How strongly is ²⁷Al⁺–¹³²Xe bound?

Let ρ = r/(3.2 Å) > 0 be the scaled separation in ²⁷Al⁺–¹³²Xe, and u = 1/ρ. At rotational quantum number J, in cm⁻¹,

H = −B d²/dρ² + BJ(J + 1)u² + V, B = 0.07349, V = −2710u⁴ + 5980u⁶ − 36030u⁸ + 56710u¹⁰ − 33490u¹² + 7010u¹⁴.

B belongs to the reduced mass 22.4 daltons. V was fitted to counterpoise-corrected CCSD(T) energies in a diffuse triple-zeta basis from 2.6 to 7.8 Å (rms error 0.3% of the depth), so its coefficients are not the true long-range constants. The rounded numbers define H, whose continuum starts at 0.

Bound the lowest energy E at J = 0, and find the highest J at which H has a negative eigenvalue. All claims are about this model, not about experiment.

Bounds, including the tabulated min U and any figure marked "at least" or "at most", are rounded outwards (lower ones down, upper ones up). The percentages below come from the printed numbers.

V is lowest at u = 0.9982 (r = 3.206 Å), so E ≥ −2530.15. The harmonic quantum there is 112.9. For any W(u), H = B(−d/dρ + W)(d/dρ + W) + U at J = 0, with U = V − 0.07349(W² + u² dW/du), so E ≥ min U. The wall 7010u¹⁴ keeps U bounded below only if W has degree at most 7, with a top coefficient of at most 309 in size. With a constant and one power, the bounds and their slack (the distance to the best upper bound below, −2474.0734) are:

W | min U | slack/zero-point energy (56.1)
185 − 186u | −2517 | 77%
184 − 186u² | −2504 | 53%
184 − 187u³ | −2490 | 28%
163 − 165.4u⁴ | −2482.4 | 15%
114 − 116u⁵ | −2489 | 27%
82 − 83u⁶ | −2495 | 37%
60 − 60u⁷ | −2501 | 48%

The best of these has U ≈ −1952.556 + 1252.610u⁴ + 48.621u⁵ + 5980.000u⁶ − 38040.478u⁸ + 56710.000u¹⁰ − 33490.000u¹² + 7010.000u¹⁴, with minima −1952.56 at u = 0, −2482.39 at u = 0.99 and −2476.10 at u = 1.25. Each row below adds the power for which the search found the highest bound (the time is for its last solution alone):

added | W | min U | slack | time
u⁷ | 183.67 − 201.2u⁴ + 14.4u⁷ | −2479.2 | 9.1% | 200 ms
u | 62.17344 + 248.82114u − 393.1451u⁴ + 78.8296u⁷ | −2474.085 | 0.021% | 300 ms
u⁶ | −41.9177 + 449.49245u − 668.711u⁴ + 351.34552u⁶ − 93.5332u⁷ | −2474.0777 | 0.0077% | 200 ms

From above, ρ^766 exp(−762.2ρ) has ⟨uⁿ⟩ = 1524.4ⁿ(1532 − n)!/1532!. Its kinetic energy is 27.8863 and ⟨V⟩ = −2667.0563 + 5861.3757 − 35264.3710 + 55570.5298 − 32942.3101 + 6939.9036, so E ≤ −2474.041. With the same exponential, Ritz's method gives −2474.0732 with ρ^765 to ρ^768 and −2474.0734 with ρ^763 to ρ^772. The dissociation energy of ²⁷Al⁺–¹³²Xe thus lies in [2474.0734, 2474.0777] cm⁻¹, at least 97.7% of the well's depth. The harmonic level, min V plus half the quantum or −2473.7, is too high by at least 0.37.

Rotation unbinds the pair once 0.07349J(J + 1) + U/u² ≥ 0 everywhere. With W = 0, V/u² ≥ −2722.941, which rules out J ≥ 192. With W = 153u − 194.7u⁴,

U/u² ≈ −1731.5714 − 2710.0000u² + 4435.6359u³ + 5980.0000u⁴ − 38815.8655u⁶ + 56710.0000u⁸ − 33490.0000u¹⁰ + 7010.0000u¹² ≥ −2689.1963,

and 0.07349·191·192 = 2695.02528 rules out J ≥ 191. At J = 190, 60 powers of ρ give an energy of at most −10.0. So the last bound rotational level of ²⁷Al⁺–¹³²Xe has J = 190.

Gaps and ratios use the printed bounds unless stated. Intermediate decimals and uncertified values are each rounded from full precision. The final lower bound is that of the W with 5 adjustable terms.